Two-electron density-matrix bounds for HNNHNH, (10e, 9o)

The model geometry is planar C2v, with these bond lengths in Å: N1–N2, N2–N3 1.27; N1–H1, N3–H3 1.02; N2–H2 1.02. Angles: N3–N2–N1 136°, H1–N1–N2 107°. Dihedral: N3–N2–N1–H1 0°. H is the Coulomb Hamiltonian of 10 electrons in the 9 natural orbitals of a ¹A₁ CASSCF/cc-pVDZ solution, with 7 inner orbitals (4 a₁, 3 b₂) kept full. This finite model is defined by its integrals in double precision, and its lower bounds say nothing about the continuum.

Orbitals (C2v labels; main atomic weights):
1 (b₁): π(N–N); N2 2p 64%, N1/N3 2p 36%
2 (a₁): σ(N2–H2); N2 2p 34%, N1/N3 2p 20%, H2 1s 17%
3 (a₁): σ(N–H); N1/N3 2p 32%, H1/H3 1s 30%, H2 1s 19%
4 (b₂): σ(N1–H1, N3–H3); N1/N3 2p 58%, H1/H3 1s 34%
5 (a₂): nonbonding π; N1/N3 2p 98%
6 (b₁): π*(N–N); N1/N3 2p 63%, N2 2p 36%
7 (a₁): σ*(N1–H1, N3–H3); H1/H3 1s 52%, N1/N3 2p 31%
8 (b₂): σ*(N1–H1, N3–H3); H1/H3 1s 59%, N1/N3 2p 25%
9 (a₁): σ*(N2–H2); H2 1s 59%, N2 2p 21%

The determinant Φ with occupations |222220000⟩ lies at −164.9811 hartree. E is H's lowest singlet eigenvalue, in millihartree (mEh) from there, and −E will be called the correlation energy. How closely does each positivity condition bound E, and what does it forbid?

Energy bounds are rounded outwards (lower ones down, upper ones up). The gaps and percentages that follow come from the printed numbers, and are rounded down where marked ≥.

⟨H⟩ is linear in the one- and two-electron density matrices (the moments), so its minimum under conditions that every state obeys is a lower bound, here certified in interval arithmetic. The minimizing moments are called the optimum. With annihilators a, occupations n = a†a and their total N, ⟨B†B⟩ ≥ 0 for any linear combination B of monomials aa (D), a†a† (Q) or a†a (G). For aaa (T1) or a†aa (T2), the three-electron terms cancel in ⟨B†B + BB†⟩ ≥ 0. The moments are spin-invariant, and obey the sum rules ⟨X(N − 10)⟩ = ⟨XS_z⟩ = 0 for X = 1 or a†a. So the 10 electrons form 15 singlet and 30 triplet pairs, and the 8 holes 10 and 18. The 498 distinct moments fill blocks of these sizes.
operators | A₁ | A₂ | B₁ | B₂
D, Q, spin 0 | 17 | 8 | 10 | 10
D, Q, spin 1 | 8 | 8 | 10 | 10
G, spin 0 | 25 | 16 | 20 | 20
G, spin 1 | 25 | 16 | 20 | 20
T1, spin 1/2 | 64 | 56 | 60 | 60
T1, spin 3/2 | 16 | 24 | 22 | 22
T2, spin 1/2 | 196 | 169 | 182 | 182
T2, spin 3/2 | 80 | 80 | 82 | 82

H couples Φ by V = 162 mEh to a function with occupations |222202000⟩ that lies Δ = 543 above it, so those two alone reach about Δ/2 − √(V² + Δ²/4) = −45. Full CI (1,380 ¹A₁ functions) gives a state Ψ with the leading weights |222220000⟩ 0.903, |222202000⟩ 0.053, |022222000⟩ 0.0056, |221120110⟩ 0.0055, |222111100⟩ 0.0050, |211220002⟩ 0.0037 and occupations 1.985, 1.981, 1.977, 1.975, 1.882, 0.134, 0.025, 0.021, 0.020. Ψ proves E ≤ −123.819 and is numerically exact, so a lower bound's gap to that is its own slack. Among cheaper upper bounds, CISD (68 functions) gives −115.7, CISDT (280 functions) gives −117.5 and CISDTQ (723 functions) gives −123.650.

In the ladder, Pauli caps each spin orbital at one electron. An eigenvalue is the least value of a condition's mean square over B with coefficients of norm 1, and the last column has those below −10⁻⁵ of the next two conditions, at each optimum.
conditions | E ≥ | gap | gap over −E | seconds | eigenvalues
D | −7256 | 7132.181 | 5760% | 0.2 | Q −4.0, G −20
D+Pauli | −5325 | 5201.181 | 4201% | 0.1 | Q −1.0, G −6.5
DQ | −738 | 614.181 | 496% | 0.1 | G −2.2, T1 −0.44
DG | −151.4 | 27.581 | 22% | 0.2 | Q −0.072, T1 −0.069
DQG | −136.43 | 12.611 | 10% | 0.2 | T1 −0.0066, T2 −0.013
DQG+T1 | −127.45 | 3.631 | 2.9% | 0.7 | T2 −0.0036
DQG+T2 | −124.167 | 0.348 | 0.28% | 4.8 | –
DQG+T1+T2 | −124.167 | 0.348 | 0.28% | 4.6 | –

D alone lets orbital 4 [σ(N1–H1, N3–H3)] hold 4.53 electrons, and Pauli closes 27% of the D gap.

The D+Pauli optimum violates Q, for example on orbital 4 [σ(N1–H1, N3–H3)]. For B = a†₄↑a†₄↓, B†B = (1−n₄↑)(1−n₄↓) = 1 − n₄↑ − n₄↓ + n₄↑n₄↓ has the mean 0.005 in Ψ, but −0.951 in that optimum. In all, Q closes 88% of the D+Pauli gap. Imposing this inequality alone gives E ≥ −5310, or 0.3% of the gain from Q.

The DQ optimum violates G, for example on orbitals 1 [π(N–N)], 4 [σ(N1–H1, N3–H3)], 6 [π*(N–N)] and 8 [σ*(N1–H1, N3–H3)]. Take B₁ = a†₁↑a₄↓ and B₂ = a†₆↑a₈↓.
rounded mean of | Ψ | DQ
B₁†B₁ = (1−n₁↑)n₄↓ = n₄↓ − n₁↑n₄↓ | 0.007 | 0.092
B₂†B₂ = (1−n₆↑)n₈↓ = n₈↓ − n₆↑n₈↓ | 0.008 | 0.056
B₁†B₂ = a†₄↓a₁↑a†₆↑a₈↓ = a†₄↓a†₆↑a₈↓a₁↑ | 0.001 | 0.587
In the last column the cross term's size exceeds the Cauchy–Schwarz limit √(0.092×0.056) = 0.072. For B = B₁ − B₂, ⟨B†B⟩ = 0.092 + 0.056 − 2×0.587 = −1.026, against 0.013 in Ψ. In all, G closes 98% of the DQ gap. Imposing this 2×2 block alone gives E ≥ −732, or 1.0% of the gain from G. All of G on these 4 orbitals gives E ≥ −727, or 1.8% of that gain.

The DG optimum violates Q, for example on orbitals 1 [π(N–N)], 5 [nonbonding π] and 6 [π*(N–N)]. Take B₁ = a†₆↑a†₆↓, B₂ = a†₅↑a†₅↓ and B₃ = a†₁↑a†₁↓.
rounded mean of | Ψ | DG
B₁†B₁ = (1−n₆↑)(1−n₆↓) = 1 − n₆↑ − n₆↓ + n₆↑n₆↓ | 0.928 | 0.897
B₂†B₂ = (1−n₅↑)(1−n₅↓) = 1 − n₅↑ − n₅↓ + n₅↑n₅↓ | 0.055 | 0.058
B₃†B₃ = (1−n₁↑)(1−n₁↓) = 1 − n₁↑ − n₁↓ + n₁↑n₁↓ | 0.006 | 0.013
B₁†B₂ = a₆↓a₆↑a†₅↑a†₅↓ = a†₅↑a†₅↓a₆↓a₆↑ | −0.225 | −0.244
B₁†B₃ = a₆↓a₆↑a†₁↑a†₁↓ = a†₁↑a†₁↓a₆↓a₆↑ | −0.073 | −0.144
B₂†B₃ = a₅↓a₅↑a†₁↑a†₁↓ = a†₁↑a†₁↓a₅↓a₅↑ | 0.018 | −0.009
For B = B₁ + 2B₂ + 2B₃, the last column gives ⟨B†B⟩ = 0.897 + 4×0.058 + 4×0.013 − 4×0.244 − 4×0.144 − 8×0.009 = −0.443, against 0.124 in Ψ. In all, Q closes 54% of the DG gap. Imposing this 3×3 block alone gives E ≥ −144.7, or 45% of the gain from Q. All of Q on these 3 orbitals gives E ≥ −141.79, or 64% of that gain.

The DQG optimum violates T1, for example on orbitals 2 [σ(N2–H2)], 3 [σ(N–H)], 6 [π*(N–N)] and 9 [σ*(N2–H2)]. Take B₁ = a₉↑a₆↑a₃↓ and B₂ = a₉↑a₆↑a₂↓ (braces are anticommutators).
rounded mean of | Ψ | DQG
{B₁†, B₁} = n₃↓n₆↑n₉↑ + (1−n₃↓)(1−n₆↑)(1−n₉↑) = 1 − n₃↓ − n₆↑ − n₉↑ + n₃↓n₆↑ + n₃↓n₉↑ + n₆↑n₉↑ | 0.0066 | 0.0058
{B₂†, B₂} = n₂↓n₆↑n₉↑ + (1−n₂↓)(1−n₆↑)(1−n₉↑) | 0.0039 | 0.0000
{B₁†, B₂} = [n₆↑n₉↑ − (1−n₆↑)(1−n₉↑)]a†₃↓a₂↓ = −(1 − n₆↑ − n₉↑)a†₃↓a₂↓ | −0.0042 | −0.0048
In the last column B₂ has a mean square of about zero, which by Cauchy–Schwarz leaves no room for such a cross term. For B = B₁ + B₂, ⟨B†B + BB†⟩ = 0.0058 + 0.0000 − 2×0.0048 = −0.0038, against 0.0021 in Ψ. In all, T1 closes 71% of the DQG gap. Imposing this 2×2 block alone gives E ≥ −136.27, or 1.8% of the gain from T1. All of T1 on these 4 orbitals gives E ≥ −135.91, or 5.8% of that gain.

The DQG optimum violates T2, for example on orbitals 3 [σ(N–H)], 4 [σ(N1–H1, N3–H3)] and 6 [π*(N–N)]. Take B₁ = a†₃↓a₆↑a₄↓ and B₂ = a†₃↓a₆↓a₄↑.
rounded mean of | Ψ | DQG
{B₁†, B₁} = (1−n₃↓)n₄↓n₆↑ + n₃↓(1−n₄↓)(1−n₆↑) = n₃↓ − n₃↓n₄↓ − n₃↓n₆↑ + n₄↓n₆↑ | 0.0109 | 0.0004
{B₂†, B₂} = (1−n₃↓)n₄↑n₆↓ + n₃↓(1−n₄↑)(1−n₆↓) | 0.0076 | 0.0003
{B₁†, B₂} = [(1−n₃↓) + n₃↓]a†₄↓a†₆↑a₆↓a₄↑ = a†₄↓a†₆↑a₆↓a₄↑ | 0.0009 | 0.0032
In the last column the cross term's size exceeds the Cauchy–Schwarz limit √(0.0004×0.0003) = 0.0003. For B = B₁ − B₂, ⟨B†B + BB†⟩ = 0.0004 + 0.0003 − 2×0.0032 = −0.0057, against 0.0167 in Ψ. In all, T2 closes 97% of the DQG gap. Imposing this 2×2 block alone gains next to nothing. All of T2 on these 3 orbitals gives E ≥ −136.39, or 0.3% of the gain from T2.

The DQG+T1 optimum violates T2, for example on orbitals 1 [π(N–N)], 2 [σ(N2–H2)], 5 [nonbonding π], 6 [π*(N–N)] and 9 [σ*(N2–H2)]. Take B₁ = a†₂↓a₉↑a₁↑, B₂ = a†₅↓a₅↑a₁↑ and B₃ = a†₁↓a₆↑a₁↑.
rounded mean of | Ψ | DQG+T1
{B₁†, B₁} = n₁↑(1−n₂↓)n₉↑ + (1−n₁↑)n₂↓(1−n₉↑) = n₂↓ − n₁↑n₂↓ + n₁↑n₉↑ − n₂↓n₉↑ | 0.01101 | 0.01082
{B₂†, B₂} = n₁↑n₅↑(1−n₅↓) + (1−n₁↑)(1−n₅↑)n₅↓ | 0.00373 | 0.00334
{B₃†, B₃} = n₁↑(1−n₁↓)n₆↑ + (1−n₁↑)n₁↓(1−n₆↑) | 0.00074 | 0.00097
{B₁†, B₂} = −[n₁↑ + (1−n₁↑)]a†₅↓a†₉↑a₅↑a₂↓ = −a†₅↓a†₉↑a₅↑a₂↓ | 0.00005 | 0.00003
{B₁†, B₃} = −[n₁↑ + (1−n₁↑)]a†₁↓a†₉↑a₆↑a₂↓ = −a†₁↓a†₉↑a₆↑a₂↓ | −0.00139 | −0.00227
{B₂†, B₃} = −[n₁↑ + (1−n₁↑)]a†₁↓a†₅↑a₆↑a₅↓ = −a†₁↓a†₅↑a₆↑a₅↓ | −0.00100 | −0.00171
For B = B₁ + 2B₂ + 4B₃, the last column gives ⟨B†B + BB†⟩ = 0.01082 + 4×0.00334 + 16×0.00097 + 4×0.00003 − 8×0.00227 − 16×0.00171 = −0.00570, against 0.01085 in Ψ. In all, T2 closes 90% of the DQG+T1 gap. Imposing this 3×3 block alone gives E ≥ −127.43, or 0.6% of the gain from T2. All of T2 on these 5 orbitals gives E ≥ −127.41, or 1.2% of that gain.

The optima's moments, here and above, are uncertified. In this selection, n with no arrow counts both spins, and S is an orbital's spin.
rounded mean of | Ψ | DQG+T1+T2 | DQG+T1 | DQG | DQ
n₁ | 1.985 | 1.984 | 1.983 | 1.976 | 1.507
n₂ | 1.981 | 1.981 | 1.982 | 1.978 | 1.529
n₃ | 1.977 | 1.977 | 1.975 | 1.975 | 1.259
n₄ | 1.975 | 1.975 | 1.973 | 1.971 | 1.153
n₅ | 1.882 | 1.882 | 1.878 | 1.876 | 1.228
n₆ | 0.134 | 0.134 | 0.138 | 0.146 | 0.999
n₇ | 0.025 | 0.026 | 0.029 | 0.031 | 0.856
n₈ | 0.021 | 0.021 | 0.021 | 0.024 | 0.847
n₉ | 0.020 | 0.021 | 0.022 | 0.024 | 0.623
a†₆↑a†₆↓a₅↓a₅↑ | −0.225 | −0.225 | −0.226 | −0.226 | −0.017
a†₆↑a†₆↓a₁↓a₁↑ | −0.073 | −0.073 | −0.076 | −0.085 | 0.006
a†₉↑a†₉↓a₂↓a₂↑ | −0.049 | −0.049 | −0.048 | −0.049 | −0.039
S₇·S₈ | −0.007 | −0.007 | −0.005 | −0.004 | −0.001
S₂·S₃ | −0.005 | −0.005 | −0.004 | −0.002 | 0.026

So −124.167 ≤ E ≤ −123.819. CISD provably holds at least 115.7/136.43 ≥ 84.8% of the correlation energy by DQG, and 115.7/124.167 ≥ 93.1% by DQG+T1+T2.